2 particles with the Coulomb repulsion 1/r in a periodic 2D cell

2 identical classical particles lie in a periodic cell of area 2, which is a √3 : 2 rectangle. They and their images interact by v(r) = 1/r, in a uniform neutralizing background. Enclose e₀, the least value of the energy per particle e.

Bounds, including those on the frustration, are rounded outwards (lower ones down, upper ones up). Gaps come from the printed bounds.

The edges are 1.316, 1.52, and the wave exp(2πik·x) with indices (n₁ n₂) has k² = q/6.928, where q = 4n₁² + 3n₂². Take Ewald's split v = s + w with s = erfc(√π r)/r, and let a hat denote the Fourier transform. Then e = b + ½ Σ s(r) + ½ Σ m ŵ(k). The first sum is over a particle's partners and images, averaged over particles, and the second over k ≠ 0, with m = |Σ exp(2πik·x)|²/4. The constant is b = [−ŝ(0) − w(0)]/2 = −2. Both sums are nonnegative, and a particle's own images give 0.000830, so e₀ ≥ −1.9992.

A Bravais lattice fits if its reciprocal basis has integer indices with determinant ±2. The best found are:
basis | q | first three r (partners) | ½ Σ s | ½ Σ m ŵ | e, at most
(1 1) (1 −1) | 7, 7 | 1.005 (4), 1.316 (2), 1.52 (2) | 0.024207783 | 0.024207783 | −1.95158443
(1 0) (0 2) | 4, 12 | 0.76 (2), 1.316 (2), 1.52 (6) | 0.076 | 0.076 | −1.848
(0 1) (2 0) | 3, 16 | 0.658 (2), 1.316 (2), 1.52 (2) | 0.1514 | 0.1514 | −1.697
None of 303 numerical descents beats the first.

Following Delsarte and Yudin, move a function g(x) = Σ g_k cos(2πk·x)/2 from the first sum to the second. Both stay nonnegative if g lies below s summed over images and g_k ≥ −ŵ(k), and the bound rises by [g₀ − g(0)]/2. Linear programs find g, and Taylor bounds on boxes prove the inequality. Gaps are relative to the 0.0484 between b and the upper bound. Unused waves have g_k = 0, so their ½ Σ m ŵ is dropped, which is listed for the best trial on the same scale. The relaxed (dual) optimum can give an unused wave an impossible m ≤ −0.002, and the first with k² < 5.5 is named.
q up to | waves | lower bound | gap | dropped | violated | seconds
4 | 4 | −1.9759 | 50% | 50% | – | 0.05
7 | 8 | −1.952415 | 1.7% | 1.7% | – | 0.05 (second of two passes)
12 | 10 | −1.9516770 | 0.19% | 0.19% | – | 0.05
19 | 20 | −1.95158502 | 0.0012% | under 0.1% | – | 0.05 (second of two passes)
So −1.95158502 ≤ e₀ ≤ −1.95158443. The smallest gaps also reflect the solver's tolerance, which tightens from row to row.

The waves of the best certificate, with m averaged over those related by symmetry (uncertified; 0 means zero within the solvers' tolerance):
indices | number | q | k | ŵ | ŵ + g_k | m, relaxed | m, trial
(0 1) | 2 | 3 | 0.658 | 0.151 | 0.0036 | 0 | 0
(1 0) | 2 | 4 | 0.760 | 0.0748 | 0.0014 | 0 | 0
(1 1) | 4 | 7 | 1.005 | 0.0117 | 0 | 1 | 1
(0 2) | 2 | 12 | 1.316 | 0.000738 | 0 | 1 | 1
(1 2) | 4 | 16 | 1.520 | 9.17×10⁻⁵ | 0.00035 | 0 | 0
(2 0) | 2 | 16 | 1.520 | 9.17×10⁻⁵ | 0 | 1 | 1
(2 1) | 4 | 19 | 1.656 | 2.00×10⁻⁵ | 0.00025 | 0 | 0

The infinite triangular crystal has e = −1.96051579. This cell provably frustrates it, by between 0.00893 and 0.00894 per particle.